How low can the lattice energy of rigid-ion Ti₂P₂O be, over all crystal structures?

Ions are modelled as classical hard spheres with central point charges: Ti⁴⁺ of radius 0.6 Å, P³⁻ of radius 2.1 Å and O²⁻ of radius 1.4 Å. Two ions that don't overlap have the energy Z_i Z_j/r, with r in Å, so the unit is e²/(4πε₀ Å), about 14.4 eV. The radii only define a model, which needn't reproduce a real compound. Bound E₀, the infimum of the Ewald energy per formula unit over all periodic arrangements with the composition Ti₂P₂O, at any density and with any cell.

Bounds are rounded outwards (lower ones down, upper ones up). Gaps come from the printed bounds.

Onsager spreads each charge over its ion's surface. By Newton's theorem no pair energy changes, and the total with the self-energies Z²/(2R) is a nonnegative field energy. So E₀ ≥ −(32/0.6 + 18/2.1 + 4/1.4)/2 ≈ −(53.3333 + 8.5714 + 2.8571)/2 ≥ −32.4. Shells of like sign may overlap, since that only lowers their repulsion. So the cations' shells can grow by δ if the anions' shrink by δ. The best δ solves 32/(0.6 + δ)² = 18/(2.1 − δ)² + 4/(1.4 − δ)², and δ = 0.72 gives E₀ ≥ −(32/1.32 + 18/1.38 + 4/0.68)/2 ≈ −(24.2424 + 13.0435 + 5.8824)/2 ≥ −21.59.

The contact distances are Ti–Ti 1.2, Ti–P 2.7, Ti–O 2, P–P 4.2, P–O 3.5, O–O 2.8, and the radius ratios are 0.29 and 0.43. Each structure type (or its antitype) below has its free parameters tuned within a range and is shrunk until ions touch. Only the nearest shells are listed.
type | P around Ti | O around Ti | touching, to 0.5% | volume (Å³) | E, at most
La₂O₂S (c/a = 2) | 3 at 2.75, 1 at 3.62 | 3 at 3.83, 3 at 6.07 | P–P | 181 | −14.99
The first is P-3m1 with a = 4.708 and c/a = 2, Ti at (1/3, 2/3, 0.286), P at (1/3, 2/3, 0.67), O at (0, 0, 0).
The La₂O₂S type lies 6.6 above the better smearing bound. No shells overlap in it, so all of that is field energy.

More generally, replace each pair energy by a smooth h_ij(r) that is no larger beyond contact. If the matrix of Fourier transforms ĥ_ij(k) is positive semidefinite, the sum of h over all pairs and self-pairs is a sum of squares over k, so E₀ ≥ −[2h_TiTi(0) + 2h_PP(0) + h_OO(0)]/2. A semidefinite program takes h_ij as a Gaussian-smoothed pair energy plus a polynomial in r² times a Gaussian, and interval arithmetic verifies it. Its dual is the relaxed optimum, a set of neighbour shells (uncertified, and counted only above 0.02 neighbours) that no crystal need have. Gaps are relative to the best lattice energy found.
method | P touching Ti | O touching Ti | h_TiTi(0), h_PP(0), h_OO(0) | lower bound | gap | seconds (per Gaussian width)
ionic radii | – | – | 26.667, 4.286, 2.857 | −32.4 | 116% | –
shifted radii | – | – | 12.121, 6.522, 5.882 | −21.59 | 44% | –
degree 3 | 4.26 | 2.13 | 9.002, 6.634, 6.100 | −18.69 | 25% | 1.5
degree 7 | 3.61 | 1.76 | 8.769, 6.405, 5.698 | −18.03 | 20% | 3.9
degree 15 | 3.54 | 1.74 | 8.781, 6.354, 5.627 | −17.95 | 20% | 4.2
degree 23 | 3.54 | 1.73 | 8.779, 6.354, 5.627 | −17.95 | 20% | 8.6
So −17.95 ≤ E₀ ≤ −14.99.

nearest shells | relaxed optimum | La₂O₂S type
Ti around Ti | 9.24 at 4.07, 6.74 at 5.12 | 6 at 4.71, 3 at 4.86
P around Ti | 3.54 at 2.70, 9.07 at 4.89 | 3 at 2.75, 1 at 3.62
O around Ti | 1.73 at 2.00, 6.15 at 4.16 | 3 at 3.83, 3 at 6.07
P around P | 4.9 at 4.20, 14.1 at 5.96 | 3 at 4.20, 6 at 4.71
O around P | 6.38 at 3.50, 12.8 at 6.39 | 3 at 4.13, 3 at 6.26
O around O | 2.93 at 2.80, 9.66 at 4.48 | 6 at 4.71, 6 at 8.16
Without the hard cores between like charges, the bound falls to −19.45, and the optimum has P–P pairs at 3.70, P–O pairs at 2.67 and O–O pairs at 1.71.